Four spin-½ fermions on a ring with a barrier

Four spin-½ fermions (ħ = m = 1) move in the continuum on a ring of circumference 12, with −6 ≤ x ≤ 6, in the potential v(x) = 2χ[−0.25, 0.25], where χ is 1 on its interval and 0 elsewhere. They have the softened dipolar repulsion w(r) = 0.5/(r² + 0.5625)^(3/2) along the chord r = (12/π)|sin(πΔx/12)|. E is the lowest singlet without flux. What does a flux Φ of half a quantum do?

Bounds, including those on w and one-particle levels, are rounded outwards (lower ones down, upper ones up). Gaps come from the printed numbers.

The lowest one-particle levels are:
Φ | orbital | free wavenumber | energy to first order in v | certified at least
0 | 1 | 0 | 0 + 0.083 | 0.026
0 | 2, 3 | ±(1/6)π | 0.137 + 0.083 ± 0.082 | 0.137, 0.242
0 | 4, 5 | ±(1/3)π | 0.548 + 0.083 ± 0.080 | 0.551, 0.692
½ | 1, 2 | ±(1/12)π | 0.034 + 0.083 ± 0.083 | 0.034, 0.106
½ | 3, 4 | ±(1/4)π | 0.308 + 0.083 ± 0.081 | 0.310, 0.437
Dropping w gives E ≥ 2 × 0.026 + 2 × 0.137 = 0.326, and w ≥ w(12/π) ≥ 0.008 for each of six pairs raises that to 0.374.

A preliminary trial state gives E ≤ 0.92. Bazley's inequality w ≥ P[P(w + c)⁻¹P]⁻¹P − c holds for any projection P and shift c > 0. If P keeps the orbital products with energy under the cutoff 0.92 + 6c, all others stay at or above 0.92, and a finite matrix gives the bound. Projected singly, the pairs in the orbitals (1,1,2,2), even or odd under exchange, would trade means for harmonic means:
pair | number | ⟨w⟩ | 1/⟨1/(w + 0.05)⟩ − 0.05
(1,1) even | 1 | 0.195 | 0.049
(1,2) odd | 3 | 0.156 − 0.133 ≈ 0.023 | 0.016
(1,2) even | 1 | 0.156 + 0.133 ≈ 0.289 | 0.085
(2,2) even | 1 | 0.204 | 0.043
First order is about 0.326 + 0.195 + 3 × 0.023 + 0.289 + 0.204 ≈ 1.083. The cutoff 1.22 keeps 22 singlets and gives 0.701. The best trial state's main configurations in the first eight orbitals have these uncertified weights.
orbitals | energy | in that matrix's lowest state | in the best trial state
(1,1,2,2) | 2 × 0.026 + 2 × 0.137 = 0.326 | 0.9266 | 0.7675
(1,1,3,3) | 2 × 0.026 + 2 × 0.242 = 0.536 | 0.0297 | 0.0618
(1,2,3,4) | 0.026 + 0.137 + 0.242 + 0.551 = 0.956 | 0.0124 | 0.0434
(2,2,3,3) | 2 × 0.137 + 2 × 0.242 = 0.758 | 0.0067 | 0.0242
(1,2,2,3) | 0.026 + 2 × 0.137 + 0.242 = 0.542 | 0.0129 | 0.0232
(1,1,2,4) | 2 × 0.026 + 0.137 + 0.551 = 0.740 | 0.0070 | 0.0142
(1,2,2,5) | 0.026 + 2 × 0.137 + 0.692 = 0.992 | 0.0018 | 0.0122
all others | – | 0.0029 | 0.0535

Rayleigh–Ritz gives upper bounds, and gaps are relative to w's effect, 0.574.
c | cutoff | states | lower | upper | gap | time
0.05 | 1.22 | 22 | 0.70 | 0.97 | 47% | 50 ms
0.2 | 2.12 | 76 | 0.829 | 0.915 | 15% | 70 ms
0.5 | 3.92 | 289 | 0.877 | 0.903 | 4.5% | 0.15 s
1 | 6.92 | 944 | 0.8925 | 0.8996 | 1.2% | 0.72 s
So 0.8925 ≤ E ≤ 0.8996. The trial state has ⟨Σw⟩ ≈ 0.429 and largest natural occupations 1.847, 1.771, 0.254, 0.095.

The same method encloses the other states.
state | bound without w | main orbitals and weight | lower | upper | minus E
lowest triplet at Φ = 0 | 0.431 | (1,1,2,3), 88% | 0.9034 | 0.9095 | [0.0038, 0.0170]
lowest quintet at Φ = 0 | 0.956 | (1,2,3,4), 99% | 1.18928 | 1.18984 | [0.28968, 0.29734]
lowest singlet at Φ = ½ | 0.280 | (1,1,2,2), 83% | 0.8281 | 0.8351 | [−0.0715, −0.0574]
lowest triplet at Φ = ½ | 0.484 | (1,1,2,3), 85% | 0.9598 | 0.9662 | [0.0602, 0.0737]
lowest quintet at Φ = ½ | 0.887 | (1,2,3,4), 99% | 1.12243 | 1.12303 | [0.22283, 0.23053]
The flux lowers the ground state by between 0.0574 and 0.0715. The ground state is a singlet at both fluxes.

Other repulsions give:
w | ground state at Φ = 0 | at Φ = ½ | shift
0.05/(r² + 0.5625)^(3/2) | singlet [0.40155, 0.40226] | singlet [0.35149, 0.35219] | [−0.05077, −0.04936]
0.125/(r² + 0.5625)^(3/2) | singlet [0.5011, 0.5044] | singlet [0.4463, 0.4496] | [−0.0581, −0.0515]
0.25/(r² + 0.5625)^(3/2) | singlet [0.6475, 0.6554] | singlet [0.5879, 0.5949] | [−0.0675, −0.0526]
0.75/(r² + 0.5625)^(3/2) | triplet or singlet [1.071, 1.086] | singlet [1.014, 1.030] | [−0.072, −0.041]